A sum of squares for an interacting p-wave superconductor on the complete bipartite graph of 2 + 3 sites

The c are fermion operators, and n = c†c. The number of particles is free. Enclose the lowest eigenvalue E₀ of
  (a) H = −2n₁ − 2n₂ − 2n₃ − 2n₄ − 2n₅ + 2n₁n₃ + 2n₁n₄ + 2n₁n₅ + 2n₂n₃ + 2n₂n₄ + 2n₂n₅ + (2c₃c₁ + 2c₄c₁ + 2c₅c₁ + 2c₃c₂ + 2c₄c₂ + 2c₅c₂ − c†₁c₃ − c†₁c₄ − c†₁c₅ − c†₂c₃ − c†₂c₄ − c†₂c₅ + h.c.)
  (b) H = 4n₁ + 4n₂ + 4n₃ + 4n₄ + 4n₅ − 2n₁n₃ − 2n₁n₄ − 2n₁n₅ − 2n₂n₃ − 2n₂n₄ − 2n₂n₅ + (2c₃c₁ + 2c₄c₁ + 2c₅c₁ + 2c₃c₂ + 2c₄c₂ + 2c₅c₂ − c†₁c₃ − c†₁c₄ − c†₁c₅ − c†₂c₃ − c†₂c₄ − c†₂c₅ + h.c.)

Bounds are rounded outwards (lower ones down, upper ones up). Unless stated otherwise, percentages come from the rounded numbers as printed.

(a) The aim is to write the energy as a constant plus squares A†A, whose means cannot be negative. H is unchanged by complex conjugation and the site permutations (3 4 5), (1 2) and (3 4). Average the ground state over the group that these generate, and write ≃ between operators that then have equal means. Then H ≃ −4n₁ − 6n₃ + 24c₃c₁ − 12c†₁c₃ + 12n₁n₃. Take
  A₁ = 6c₁ + c₂ − 2c₃ − 2c₄ − 2c₅ + 2c†₁ + 3c†₂ + 2c†₃ + 2c†₄ + 2c†₅
    A₁†A₁ = 25 + 32n₁ − 8n₂ + (16c₂c₁ + 16c₃c₁ + 16c₄c₁ + 16c₅c₁ + 8c₃c₂ + 8c₄c₂ + 8c₅c₂ − 16c†₁c₃ − 16c†₁c₄ − 16c†₁c₅ − 8c†₂c₃ − 8c†₂c₄ − 8c†₂c₅ + h.c.) ≃ 25 + 24n₁ + 144c₃c₁ − 144c†₁c₃
  A₂ = c†₂c†₄ + n₂n₄
    A₂†A₂ = 1 − n₂ − n₄ + 2n₂n₄ + (c₄c₂ + h.c.) ≃ 1 − n₁ − n₃ + 2c₃c₁ + 2n₁n₃
Let W = A₁†A₁ + 72A₂†A₂, and compare it with the energy term by term:
operator | coefficient in W | in 12H
c†₁c₃ | −144 | −144
c₃c₁ | 144 + 72·2 = 288 | 288
n₁n₃ | 72·2 = 144 | 144
n₁ | 24 + 72·(−1) = −48 | −48
n₃ | 72·(−1) = −72 | −72
1 | 25 + 72 = 97 | 0
So 12H ≃ W − 97. As ⟨W⟩ ≥ 0, E₀ ≥ −97/12 ≥ −8.0834.

For an upper bound, take the state (unnormalized; a ket lists its sites' occupations, and its own creation operators stand in the order of those sites):
  |00110⟩ − |00101⟩ + |00011⟩ − |10111⟩ − |01111⟩ on sites 1, 2, 3, 4 and 5, with ⟨c†₁c₃⟩ = ⟨c†₁c₄⟩ = ⟨c†₁c₅⟩ = ⟨c†₂c₃⟩ = ⟨c†₂c₄⟩ = ⟨c†₂c₅⟩ = 0, ⟨c₃c₁⟩ = ⟨c₄c₁⟩ = ⟨c₅c₁⟩ = ⟨c₃c₂⟩ = ⟨c₄c₂⟩ = ⟨c₅c₂⟩ = −1/5, ⟨n₁n₃⟩ = ⟨n₁n₄⟩ = ⟨n₁n₅⟩ = ⟨n₂n₃⟩ = ⟨n₂n₄⟩ = ⟨n₂n₅⟩ = ⟨n₁⟩ = ⟨n₂⟩ = 1/5, ⟨n₃⟩ = ⟨n₄⟩ = ⟨n₅⟩ = 4/5
This gives 0 from the hopping, 24·(−1/5) = −24/5 from the pairing, 12·(1/5) = 12/5 from the interaction and −4·(1/5) − 6·(4/5) = −28/5 from the site terms. So ⟨H⟩ = −8.

Hence −8.0834 ≤ E₀ ≤ −8, a gap of 1.7% of the energy that the trial state gains by hopping and pairing (4.8). Numerically (uncertified) E₀ ≈ −8.0000, so the lower bound has all of the slack. Of the unrounded lower bound's slack in the ground state, in shares rounded to add up, the squares in turn hold 100%, 0%.

(b) Average as before. Then H ≃ 8n₁ + 12n₃ + 24c₃c₁ − 12c†₁c₃ − 12n₁n₃. Take
  A₁ = 1 − n₁ + 10n₂ + 2n₃ − 10n₅ + 5c₅c₁ + c₅c₂ − 2c†₁c₅ − 2c†₁c†₂ − 2c†₁c†₅ − c†₂c₃ − 3c†₂c₅ + 3c†₂c†₃ + 3c†₂c†₄
    A₁†A₁ = 27 − 9n₁ + 98n₂ − 9n₄ + 89n₅ − 16n₁n₂ − 4n₁n₃ + 45n₁n₅ + 48n₂n₃ + 9n₂n₄ − 208n₂n₅ − 40n₃n₅ − (20c₂c₁ − 2c₃c₁ − 31c₅c₁ − 39c₃c₂ − 33c₄c₂ + 3c₅c₂ + 3c₄c₃ − 9c₅c₃ − 9c₅c₄ + 6c†₁c₃ + 6c†₁c₄ + 11c†₂c₃ + 37c†₂c₅ + 9c†₃c₄ − 3c†₃c₅ + 3n₁c₃c₂ + 3n₁c₄c₂ − 3n₁c₅c₂ − n₁c†₂c₃ − 7n₁c†₂c₅ + 2n₂c₃c₁ − 24n₂c₅c₁ − 3n₂c₄c₃ + 9n₂c₅c₃ + 9n₂c₅c₄ − 6n₂c†₁c₃ − 6n₂c†₁c₄ + 20n₂c†₁c₅ − 9n₂c†₃c₄ + 3n₂c†₃c₅ + 4n₃c₂c₁ − 6n₃c₅c₁ − 6n₃c₄c₂ − 2n₃c₅c₂ + 4n₃c†₁c₅ + 6n₃c†₂c₅ − 33n₅c₂c₁ + 30n₅c₃c₂ + 30n₅c₄c₂ + n₅c†₁c₂ − 10n₅c†₂c₃ − 15c₅c₃c₂c₁ − 15c₅c₄c₂c₁ + 6c†₁c₅c₃c₂ + 6c†₁c₅c₄c₂ − 5c†₁c†₂c†₅c₃ + 2c†₁c†₃c₅c₂ + 2c†₁c†₃c†₅c₂ + 6c†₁c†₅c₃c₂ + 6c†₁c†₅c₄c₂ + h.c.) ≃ 27 + 89n₁ + 80n₃ + 204c₃c₁ − 120c†₁c₃ − 12c†₃c₄ − 16n₁n₂ − 110n₁n₃ − 40n₃n₄ + 38n₁c₃c₂ + 12n₁c†₃c₄ − 92n₃c₄c₁ − 2n₃c†₁c₂ − 28c†₁c†₃c₄c₂
  A₂ = 6c₅c₃ + c†₁c₄ + 6c†₁c₅ − 2c†₁c†₂ − 2c†₂c₃
    A₂†A₂ = 4 − 4n₁ − 4n₂ + 4n₃ + n₄ + 36n₅ + 4n₁n₂ − n₁n₄ − 36n₁n₅ − 4n₂n₃ + 36n₃n₅ + (4c₃c₁ + 2c₄c₂ + 12c₅c₂ + 6c†₄c₅ − 2n₁c₄c₂ − 12n₁c₅c₂ − 6n₁c†₄c₅ − 4n₂c₃c₁ + 12n₃c₅c₂ + 36n₅c₃c₁ − 12c₅c₃c₂c₁ + 2c†₁c†₃c₄c₂ + 12c†₁c†₃c₅c₂ + 6c†₁c†₃c†₅c₄ + h.c.) ≃ 4 − 8n₁ + 41n₃ + 36c₃c₁ + 12c†₃c₄ + 4n₁n₂ − 41n₁n₃ + 36n₃n₄ − 36n₁c₃c₂ − 12n₁c†₃c₄ + 96n₃c₄c₁ + 28c†₁c†₃c₄c₂
Let W = A₁†A₁ + A₂†A₂:
operator | in W | in 10H
c†₁c₃ | −120 | −120
c₃c₁ | 204 + 36 = 240 | 240
n₁n₃ | −110 − 41 = −151 | −120
n₁ | 89 − 8 = 81 | 80
n₃ | 80 + 41 = 121 | 120
n₁n₂ | −16 + 4 = −12 | 0
n₁c₃c₂ | 38 − 36 = 2 | 0
n₃n₄ | −40 + 36 = −4 | 0
n₃c₄c₁ | −92 + 96 = 4 | 0
c†₁c†₃c₄c₂ | −28 + 28 = 0 | 0
n₃c†₁c₂ | −2 | 0
c†₃c₄ | −12 + 12 = 0 | 0
n₁c†₃c₄ | 12 − 12 = 0 | 0
1 | 27 + 4 = 31 | 0
So 10H ≃ W − 31 − n₁ − n₃ + 12n₁n₂ + 31n₁n₃ + 4n₃n₄ − 2n₁c₃c₂ − 4n₃c₄c₁ + 2n₃c†₁c₂. As ⟨W⟩ ≥ 0 and products of n's have means in [0, 1] and the other terms in [−½, ½], E₀ ≥ (−31 − 1 − 1 − 1 − 2 − 1)/10 = −37/10 = −3.7.

For an upper bound, take the state:
  4|00000⟩ − |10100⟩ − |10010⟩ − |10001⟩ − |01100⟩ − |01010⟩ − |01001⟩ on sites 1, 2, 3, 4 and 5, with ⟨c†₁c₃⟩ = ⟨c†₁c₄⟩ = ⟨c†₁c₅⟩ = ⟨c†₂c₃⟩ = ⟨c†₂c₄⟩ = ⟨c†₂c₅⟩ = 0, ⟨c₃c₁⟩ = ⟨c₄c₁⟩ = ⟨c₅c₁⟩ = ⟨c₃c₂⟩ = ⟨c₄c₂⟩ = ⟨c₅c₂⟩ = −2/11, ⟨n₁n₃⟩ = ⟨n₁n₄⟩ = ⟨n₁n₅⟩ = ⟨n₂n₃⟩ = ⟨n₂n₄⟩ = ⟨n₂n₅⟩ = 1/22, ⟨n₁⟩ = ⟨n₂⟩ = 3/22, ⟨n₃⟩ = ⟨n₄⟩ = ⟨n₅⟩ = 1/11
This gives 0 from the hopping, 24·(−2/11) = −48/11 from the pairing, −12·(1/22) = −6/11 from the interaction and 8·(3/22) + 12·(1/11) = 24/11 from the site terms. So ⟨H⟩ = −30/11 ≤ −2.7272.

Hence −3.7 ≤ E₀ ≤ −2.7272, a gap of 22% of the energy that the trial state gains by hopping and pairing (4.364). Numerically E₀ ≈ −2.7446, so the lower bound has 98% of the slack. The squares hold 26%, under 1%, and the leftover terms 74%.